Lower bounds from smaller clusters, for charges (+4, +3, −3, −3) of masses (2, 1, 1, 1)

Four point charges move in continuous three-dimensional space, with H = Σ pᵢ²/2mᵢ + Σᵢ<ⱼ qᵢqⱼ/rᵢⱼ and ħ = 1. Particles 1 to 4 have charges +4, +3, −3, −3 and masses 2, 1, 1, 1. E is the bottom of the spectrum, at zero total momentum, with identical particles symmetric in space. Labels such as 13 name groups of particles. Bound E by splitting H.

Bounds are rounded outwards (lower ones down, upper ones up). Gaps, and percentages of them, come from the printed numbers.

If H is split into pieces, E is at least the sum of their ground energies. An attraction −g/r with kinetic energy νk²/2, where the momentum k is conjugate to the separation, has the ground energy −g²/(2ν). An isolated pair has ν = 1/mᵢ + 1/mⱼ:
attracting pairs | g | ν | energy alone
13, 14 | 12 | 1.5 | −48
23, 24 | 9 | 2 | −20.25

Drop the repulsions (12, 34) and divide each particle's kinetic energy equally among its attractions. Rounded down, the pairs get ν₁₃ = ν₁₄ = 0.75; ν₂₃ = ν₂₄ = 1, so E ≥ −½[2 × 144/0.75 + 2 × 81/1] = −273.00. Better, particle 1 gives 0.5 to 13 and 0.5 to 14; 2 gives 0.5 to 23 and 0.5 to 24; 3 gives 0.75 to 13 and 0.25 to 23; 4 gives 0.75 to 14 and 0.25 to 24. Then ν₁₃ = ν₁₄ = 1; ν₂₃ = ν₂₄ = 0.75, and E ≥ −½[2 × 144/1 + 2 × 81/0.75] = −252.00.

At zero total momentum p₁ can be eliminated, and any combination Σcₙpₙ with cⱼ − cᵢ = 1 (and c₁ = 0) is conjugate to the separation of i and j. A semidefinite program picks
k₁₃ = 0.434p₂ + p₃ + 0.238p₄, ν₁₃ = 1.263
k₁₄ = 0.434p₂ + 0.238p₃ + p₄, ν₁₄ = 1.263
k₂₃ = −0.651p₂ + 0.349p₃ − 0.121p₄, ν₂₃ = 1.206
k₂₄ = −0.651p₂ − 0.121p₃ + 0.349p₄, ν₂₄ = 1.206
To three decimals, Σνk² is 1.498p₂² + 1.499p₃² + 1.499p₄² + 0.999p₂·p₃ + 0.999p₂·p₄ + 0.999p₃·p₄, and twice the kinetic energy is 1.5p₂² + 1.5p₃² + 1.5p₄² + p₂·p₃ + p₂·p₄ + p₃·p₄. Unrounded, the latter minus the former is positive semidefinite. So E ≥ −½[2 × 144/1.263 + 2 × 81/1.206] ≥ −181.18.

A triple can also keep part of a repulsion. Each takes a positive part of the kinetic form, which fixes its three ν (rounded here, with their shares of the isolated values; the rest of each is spent in triples that lack that pair). Its energy is at least inf (hφ)/φ for its Hamiltonian h and any φ > 0 (Barta). Here log φ is a polynomial of 255 terms in compactified distances, and Bernstein expansions verify the infimum. With optimized shares:
134: potential −7.44/r₁₃ − 7.44/r₁₄ + 8.01/r₃₄, with ν₁₃ = 0.8448 (56%), ν₁₄ = 0.8448 (56%), ν₃₄ = 0.4095 (20%). Its pair 13 alone would have −32.76, and the triple is above −33.646.
234: potential −1.26/r₂₃ − 1.26/r₂₄ + 0.99/r₃₄, with ν₂₃ = 0.3036 (15%), ν₂₄ = 0.3036 (15%), ν₃₄ = 0.0082 (0.41%). Its pair 23 alone would have −2.615, and the triple is above −3.619.
123 (and likewise 124): potential −4.56/r₁₃ − 7.74/r₂₃ + 6/r₁₂, with ν₁₃ = 0.6366 (42%), ν₂₃ = 1.4321 (72%), ν₁₂ = 0.2774 (18%). Its pair 23 alone would have −20.92, and the triple is above −21.038.
So E ≥ −33.646 − 3.619 − 2 × 21.038 ≥ −79.35.

From above, 200 correlated Gaussians give E ≤ −72.08, in ball arithmetic. Relative to that energy:
pieces | E ≥ | gap | seconds
pairs, equal shares | −273.00 | 279% | –
pairs, tuned shares | −252.00 | 250% | –
pairs, mixed momenta | −181.18 | 151% | 0.03
triples | −79.35 | 10% | 65
Thus −79.35 ≤ E ≤ −72.08, from the row for triples. Triples close 93% of the gap that pairs leave.

The rest is uncertified. The triples' own trial energies add up to −78.78, so up to about 7.8% of their gap comes from bounding them, and the rest from the splitting. With the repulsions dropped, the best triples would give about −176. In the Gaussian state the repulsion is 31.3 (12) and 29.1 (34), or 55% of the pairs' gap of 109.10. Each triple's mean in that state exceeds its bound. The last column is the loss, relative to |E|, of the best splitting without that triple and its copies.
triple | mean | excess, over all copies | loss without it
134 | −31.314 | 2.332 | 35%
234 | −2.565 | 1.054 | 1.7%
123 (×2) | −19.104 | 3.868 | 66%

The relaxations' optimal ⟨1/r⟩, beside the Gaussian state's:
pairs | coupling | pairs' optimum | triples' optimum | Gaussians
12 | +12 | dropped | 2.5 | 2.61
13, 14 | −12 | 9.50 | 5.9 | 5.98
23, 24 | −9 | 7.46 | 3.8 | 3.39
34 | +9 | dropped | 2.6 | 3.23